Anticommutation bounds for the XY model on a 15-site fragment of the square lattice

With Pauli matrices X, Y, Z on 15 sites, H is the sum of
3XᵢXⱼ − YᵢYⱼ on i–j = 1–2, 1–4, 2–3, 2–5, 3–6, 4–5, 4–8, 5–6, 5–9, 6–10, 7–8, 7–12, 8–9, 8–13, 9–10, 10–11, 10–14, 11–15, 12–13, 14–15
Bound its lowest eigenvalue E₀.

Bounds, including those on the stars' eigenvalues, are rounded outwards (lower ones down, upper ones up). Percentages come from the printed bounds.

The 40 terms alone give E₀ ≥ −20×3 − 20×1 = −80. If strings P anticommute in pairs, (Σ cP)² = Σ c². Split H into such groups, and add up their minima:
  3X₁X₂ − Y₂Y₅ ≥ −√10
  −Y₁Y₂ + 3X₁X₄ ≥ −√10
  −Y₁Y₄ + 3X₄X₅ ≥ −√10
  3X₂X₃ − Y₃Y₆ ≥ −√10
  −Y₂Y₃ + 3X₃X₆ ≥ −√10
  3X₂X₅ − Y₅Y₆ ≥ −√10
  −Y₄Y₅ + 3X₅X₆ ≥ −√10
  3X₄X₈ − Y₇Y₈ ≥ −√10
  −Y₄Y₈ + 3X₈X₁₃ ≥ −√10
  3X₅X₉ − Y₈Y₉ ≥ −√10
  −Y₅Y₉ + 3X₈X₉ ≥ −√10
  3X₆X₁₀ − Y₁₀Y₁₄ ≥ −√10
  −Y₆Y₁₀ + 3X₁₀X₁₁ ≥ −√10
  3X₇X₈ − Y₇Y₁₂ ≥ −√10
  3X₇X₁₂ − Y₁₂Y₁₃ ≥ −√10
  −Y₈Y₁₃ + 3X₁₂X₁₃ ≥ −√10
  3X₉X₁₀ − Y₁₀Y₁₁ ≥ −√10
  −Y₉Y₁₀ + 3X₁₀X₁₄ ≥ −√10
  3X₁₁X₁₅ − Y₁₄Y₁₅ ≥ −√10
  −Y₁₁Y₁₅ + 3X₁₄X₁₅ ≥ −√10
So E₀ ≥ −20×√10 ≥ −63.246.

Or split H into stars, each with half of each of one site's bonds. Their lowest eigenvalues are at least −3.163 for {1,3,7,11…15}, −4.646 for {2,4,6,9} and −6.114 for {5,8,10}, so E₀ ≥ −62.23.

From above, take a stabilizer state with X₁X₂ = X₁X₄ = X₂X₃ = X₂X₅ = X₃X₆ = X₄X₈ = X₅X₉ = X₆X₁₀ = X₇X₈ = X₇X₁₂ = X₈X₁₃ = X₁₀X₁₁ = X₁₀X₁₄ = X₁₁X₁₅ = −1. Then X₄X₅ = X₁X₂·X₁X₄·X₂X₅ = −1, X₅X₆ = X₂X₃·X₂X₅·X₃X₆ = −1, X₈X₉ = X₁X₂·X₁X₄·X₂X₅·X₄X₈·X₅X₉ = −1, X₉X₁₀ = X₂X₃·X₂X₅·X₃X₆·X₅X₉·X₆X₁₀ = −1, X₁₂X₁₃ = X₇X₈·X₇X₁₂·X₈X₁₃ = −1 and X₁₄X₁₅ = X₁₀X₁₁·X₁₀X₁₄·X₁₁X₁₅ = −1. The other 20 terms average 0, as each anticommutes with one of these (Y₁Y₂ with X₁X₄, Y₁Y₄ with X₁X₂, Y₂Y₃ with X₁X₂, Y₂Y₅ with X₁X₂, Y₃Y₆ with X₂X₃, Y₄Y₅ with X₁X₄, Y₄Y₈ with X₁X₄, Y₅Y₆ with X₂X₅, …). So E₀ ≤ −20×3 = −60.

A Lanczos vector on 32,768 states certifies E₀ ≤ −61.00859. Relative to that upper bound, the groups are 3.7% off, the stars 2.0% and the stabilizer state 1.7%. A moment bound minimizes ⟨H⟩ requiring only ⟨O†O⟩ ≥ 0, for O in the span of 1 and:
  the 45 single Paulis (132 moments after symmetry): no gain over −80
  the 40 terms, knowing only which anticommute (Lovász): E₀ ≥ −63.246, 3.7% off
  the terms, with their true products (241 moments): E₀ ≥ −63.246, 3.7% off
  + all strings on a site or bond (1089 moments, 0.9 s): E₀ ≥ −61.240, 0.38% off
  + products of touching terms (2547 moments, 12 s): E₀ ≥ −61.0173, 0.014% off

Uncertified means of each type of term:
term | Lovász | last relaxation | a ground state
XX | −0.949 | −0.982 | −0.983
YY | 0.316 | 0.105 | 0.103